Ground-space overlaps and the gap of the AKLT chain

On an infinite chain with the spin-1 states |+⟩, |0⟩, |−⟩, Ω has amplitudes ⋯A(s₁)A(s₂)⋯, where
A(+) = [[0,2], [0,0]]
A(0) = [[1,0], [0,−1]]
A(−) = [[0,0], [−1,0]]
In H = Σhᵢ, each h projects 2 adjacent sites on the kernel of their density matrix in Ω. Bound the bulk gap Δ.

All bounds are rounded outwards (lower ones down, upper ones up). Percentages come from the printed bounds.

The entries of A(s₁)A(s₂) give the 2-site states that occur in Ω:
(1,1): −2|+−⟩ + |00⟩
(1,2): −2|+0⟩ + 2|0+⟩
(2,1): |0−⟩ − |−0⟩
(2,2): |00⟩ − 2|−+⟩
They span 4 of 9 dimensions. Products of length 2 span all 2×2 matrices and 3 sites have exactly 4 zero-energy states. So on any longer stretch those differ only by their end indices, and Ω is the infinite chain's only one.

Lower bounds. Let εₘ be the least nonzero level of m consecutive terms with open ends. Terms more than 1 apart commute, so their products are ≥ 0, and ‖h‖ ≤ 1. Squaring the block and adding its translates, as Knabe did, then gives Δ ≥ (mεₘ − 1)/(m − 1). Gosset and Mozgunov's weights j(m + 1 − j) on the terms give (28/27)(ε₆ − 3/28) at m = 6. A semidefinite program also finds a γ for which H² − γH splits into positive m-term pieces and positive distant products, so Δ ≥ γ.
m | largest matrix | εₘ ≥ | Knabe | Gosset–Mozgunov | unknowns in the program | γ | seconds
2 | 7 | 1/2 | none | none | 5 | none | 0.02
3 | 19 | 0.4489 | 0.173 | 0.206 | 59 | 0.293 | 0.06
4 | 51 | 0.4132 | 0.2176 | 0.253 | 525 | 0.3480 | 0.3
5 | 141 | 0.3984 | 0.248 | 0.2795 | 4407 | 0.34976 | 20
6 | 393 | 0.3865 | 0.2638 | 0.289 | – | not run | 0.5

The transfer map E(X) = ΣA(s)XA(s)ᵀ is [[1,4], [1,1]] on X₁₁,X₂₂ and −1 on X₁₂ (likewise transposed). From (x + 1)³(x − 3) = 0 its top eigenvalue is λ = 3, with left eigenvector L = diag(1, 2) and right R = diag(2, 1). The next in modulus is −1, so the correlation length is 0.910.

Inner products of n-site ground states are entries of Eⁿ, here block by block:
E²: [[5,8], [2,5]]; 1
E³: [[13,28], [7,13]]; −1
E⁴: [[41,80], [20,41]]; 1
E⁵: [[121,244], [61,121]]; −1
They fix δ = ‖G_XY G_YZ − G_XYZ‖, where G projects on the zero-energy states of adjacent stretches X, Y, Z. Following Fannes, Nachtergaele and Werner, cover the chain by blocks XY of m terms, s = |X| = |Z| sites apart. Each is at least εₘ(1 − G), and those projectors add up to an operator with gap at least 1 − 2δ. Averaging over the s placements gives Δ ≥ (s/m)εₘ(1 − 2δ):
2+1+2 sites: δ² = 9/49, δ ≤ 0.429, Δ ≥ (2/2)·1/2·0.142 ≥ 0.0710
2+2+2 sites: δ² = 81/4900, δ ≤ 0.129, Δ ≥ (2/3)·0.4489·0.742 ≥ 0.222
3+2+3 sites: δ² = 49/3721, δ ≤ 0.115, Δ ≥ (3/4)·0.4132·0.77 ≥ 0.238
3+3+3 sites: δ² = 1/676, δ ≤ 0.0385, Δ ≥ (3/5)·0.3984·0.923 ≥ 0.220
4+3+4 sites: δ ≤ 0.038, Δ ≥ (4/6)·0.3865·0.924 ≥ 0.238
Nachtergaele's martingale method instead sorts an excitation by the leftmost site Z at which it leaves the ground space. If YZ has n sites and m terms, X is infinite and δ√n < 1, then Δ ≥ εₘ(1 − δ√n)²/m:
∞+2+1 sites: δ ≤ 0.126, δ√3 ≤ 0.219, Δ ≥ 1/2·0.781²/2 ≥ 0.152
∞+3+1 sites: δ ≤ 0.0431, δ√4 ≤ 0.087, Δ ≥ 0.4489·0.913²/3 ≥ 0.124
∞+4+1 sites: δ ≤ 0.0143, δ√5 ≤ 0.032, Δ ≥ 0.4132·0.968²/4 ≥ 0.0967
∞+5+1 sites: δ ≤ 0.00476, δ√6 ≤ 0.012, Δ ≥ 0.3984·0.988²/5 ≥ 0.0777
∞+6+1 sites: δ ≤ 0.00159, δ√7 ≤ 0.005, Δ ≥ 0.3865·0.995²/6 ≥ 0.0637

One site has density matrix [[1,0,0], [0,1,0], [0,0,1]]/3. A single mode Σₓe^(ikx)(Oₓ − ⟨O⟩)Ω is orthogonal to Ω, so Δ is at most its energy f/S, where f and S are the Fourier sums over all x of ⟨O₀†HOₓ⟩ and of the connected Cₓ = ⟨O₀†Oₓ⟩. Leaving out each O that repeats a bound:
O | ⟨O⟩ | C₀, C₁, C₂ | f | k | S | Δ ≤
Sᶻ | 0 | 2/3, −4/9, 4/27 | 10/27 − (10/27) cos k | π | 2 | 10/27
|+⟩⟨+| | 1/3 | 2/9, −1/9, 1/27 | 5/27 − (1/9) cos k | π | 5/9 | 8/15
|+⟩⟨0| | 0 | 1/3, −1/9, 1/27 | 10/27 − (4/27) cos k | π | 2/3 | 7/9
|+⟩⟨−| | 0 | 1/3, 0, 0 | 5/9 − (1/9) cos k | 0 | 1/3 | 4/3
Optimizing a plane wave of one tensor that replaces the A's on 1, 2, 3, 4, 5 sites (8, 24, 72, 216, 648 parameters, 2 s) gives Δ ≤ 10/27, 0.35064, 0.35017, 0.35013, 0.35013 at k = π.

So 0.34976 ≤ Δ ≤ 0.35013, a width of 0.11% of the upper bound. Overlapping blocks reach 68% of the upper bound, and the martingale method 43%.